Rydberg blockade on a 23-site patch of the triangular lattice, at detuning Δ = 3

23 atoms sit on a triangular grid of spacing 1 (dots are empty):
   1   .   .
 2   3   4   .
   5   6   .
 7   8   9  10
  11  12  13
14  15  16  17
  18  19   .
20  21  22   .
  23   .   .
A radius of 1.9 blockades 82 pairs. No such pair may be doubly excited. In units of half the Rabi frequency, H = −Σ σˣᵢ − Δk on the allowed configurations, where k counts excited atoms and Δ = 3. Bound the lowest energy E₀.

Bounds, including those on Hψ/ψ, ⟨k⟩ and the cliques' levels, are rounded outwards (lower ones down, upper ones up). Widths come from the printed bounds.

Keeping the blockade only inside the cliques {1,3,4}, {2,5,6,7}, {8,9}, {10,13,17}, {11,12,15,16}, {14,19,20}, {18,21,22,23} enlarges the space, which can only lower the energy. Each clique is then a superatom whose drive grows as √size, with lowest level −(3 + √(9 + 4×4))/2 = −4, −(3 + √(9 + 4×3))/2 > −3.792 and −(3 + √(9 + 4×2))/2 > −3.562, so E₀ ≥ −3×4 − 3×3.792 − 3.562 = −26.938.

Off-diagonal elements are ≤ 0, so E₀ ≥ min Hψ/ψ for any ψ > 0 (Barta). The N(k) configurations with k excitations leave at most F(k) atoms free to be excited. Take ψ = 1.17ᵏ. Then Hψ/ψ (last column) is lowest for an excited set that leaves the most free:
k | N | such a set | its free atoms | F | −k/1.17 − 3k − 1.17F ≥
0 | 1 | {} | {1…23} | 23 | −26.91
1 | 23 | {1} | {6…23} | 18 | −24.92
2 | 171 | {2,4} | {8,10…23} | 15 | −25.26
3 | 502 | {2,4,10} | {8,11,14,15,16,18…23} | 11 | −24.44
4 | 593 | {2,4,8,10} | {14,16,18…23} | 8 | −24.78
5 | 283 | {2,4,8,10,14} | {16,21,22,23} | 4 | −23.96
6 | 54 | {2,4,8,10,14,16} | {21,23} | 2 | −25.47
7 | 4 | {1,7,9,15,17,20,22} | {} | 0 | −26.99
So this ψ gives E₀ ≥ −26.99. From above, ψ = 5.6ᵏ weights the rows by N×31.36ᵏ, mostly k = 5 (4.8%), k = 6 (28.6%) and k = 7 (66.3%). The unrounded weights give ⟨k⟩ ≥ 6.609, so E₀ ≤ −(3 + 2/5.6)⟨k⟩ ≤ −22.18.

Now let ψ be any function of k. Barta gives E₀ ≥ −25.21 if every ratio r(k) = ψ(k+1)/ψ(k) has F(k)r(k) ≤ 25.21 − 3k − k/r(k−1). Rounding each down:
  r(0) = 25.21/23 → 1.096
  r(1) = (25.21 − 3 − 1/1.096)/18 → 1.183
  r(2) = (25.21 − 6 − 2/1.183)/15 → 1.167
  r(3) = (25.21 − 9 − 3/1.167)/11 → 1.239
  r(4) = (25.21 − 12 − 4/1.239)/8 → 1.247
  r(5) = (25.21 − 15 − 5/1.247)/4 → 1.55
  r(6) = (25.21 − 18 − 6/1.55)/2 → 1.669
and finally 25.21 − 21 − 7/1.669 ≈ 0.016 ≥ 0. This is a tridiagonal eigenproblem with squared off-diagonals (k+1)F(k) = 23, 36, 45, 44, 40, 24, 14. Rayleigh's upper bound replaces F(k) by its mean (k+1)N(k+1)/N(k), giving 23, 2²×171/23 ≈ 29.7, 3²×502/171 ≈ 26.4, 4²×593/502 ≈ 18.9, 5²×283/593 ≈ 11.9, 6²×54/283 ≈ 6.87, 7²×4/54 ≈ 3.63.

Or each excited atom brings its own factor:
atoms | neighbours | factor | true occupation ≈
1, 23 | 1: {2,3,4,5} | 1.16 | 0.22
2, 20 | 2: {1,3,5,6,7} | 1.51 | 0.46
4, 22 | 4: {1,3,5,6,9} | 1.51 | 0.46
10, 17 | 10: {6,9,12,13,17} | 1.51 | 0.46
3, 21 | 3: {1,2,4,5,6,8} | 1.16 | 0.21
7, 14 | 7: {2,5,6,8,11,12,14} | 1.51 | 0.46
13 | 13: {8,9,10,12,15,16,17} | 0.65 | <0.0001
5, 18 | 5: {1,2,3,4,6,7,8,9,11} | 0.18 | <0.0001
6, 19 | 6: {2,3,4,5,7,8,9,10,12} | 0.65 | 0.0002
8, 15 | 8: {3,5,6,7,9,11,12,13,15} | 1.51 | 0.46
9, 16 | 9: {4,5,6,8,10,11,12,13,16} | 1.51 | 0.46
11 | 11: {5,7,8,9,12,14,15,16,18} | 0.65 | <0.0001
12 | 12: {6…11,13…17,19} | 0.18 | <0.0001
Of the 1631 configurations, none is worse than the first of these three:
  none excited, all free: −4×1.16 − 12×1.51 − 3×0.18 − 4×0.65 ≥ −25.900
  {1,6,11,13,19,23} excited, none free: −18 − 2/1.16 − 4/0.65 ≥ −25.878
  {2,4,8,10,14,16,21} excited, none free: −21 − 6/1.51 − 1/1.16 ≥ −25.836
So E₀ ≥ −25.900, against −26.99 with one factor.

Barta's and Rayleigh's bounds, each optimized separately, with parameters counted after symmetry and widths relative to the 2.3906 that driving provably gains below −21:
  ψ(k), from the two tridiagonal eigenvalues (7 parameters): [−25.2042, −22.2022], 126%
  a factor per excited atom (13 parameters): [−25.8485, −22.8280], 126%
  × a function of k (19 parameters): [−24.0573, −22.8302], 51%
  × a factor per free atom (32 parameters, 0.5 s): [−23.4881, −23.3123], 7.4%
  × pair factors at distance 2 in the blockade graph (80 parameters, 2 s): [−23.4196, −23.3671], 2.2%
  eigenvector (all 1631 configurations): [−23.3907, −23.3906]

Eigenvectors also give E₀ ≥ −21.8159 at Δ = 2.75 and −24.9866 at 3.25. By concavity in Δ, the ground state's ⟨k⟩ lies between 4(23.3906 − 21.8159) = 6.2988 and 4(24.9866 − 23.3906) = 6.384. So a measurement finds one of the 4 maximum independent sets with probability ≥ ⟨k⟩ − 6 ≥ 0.2988 (numerically 0.50).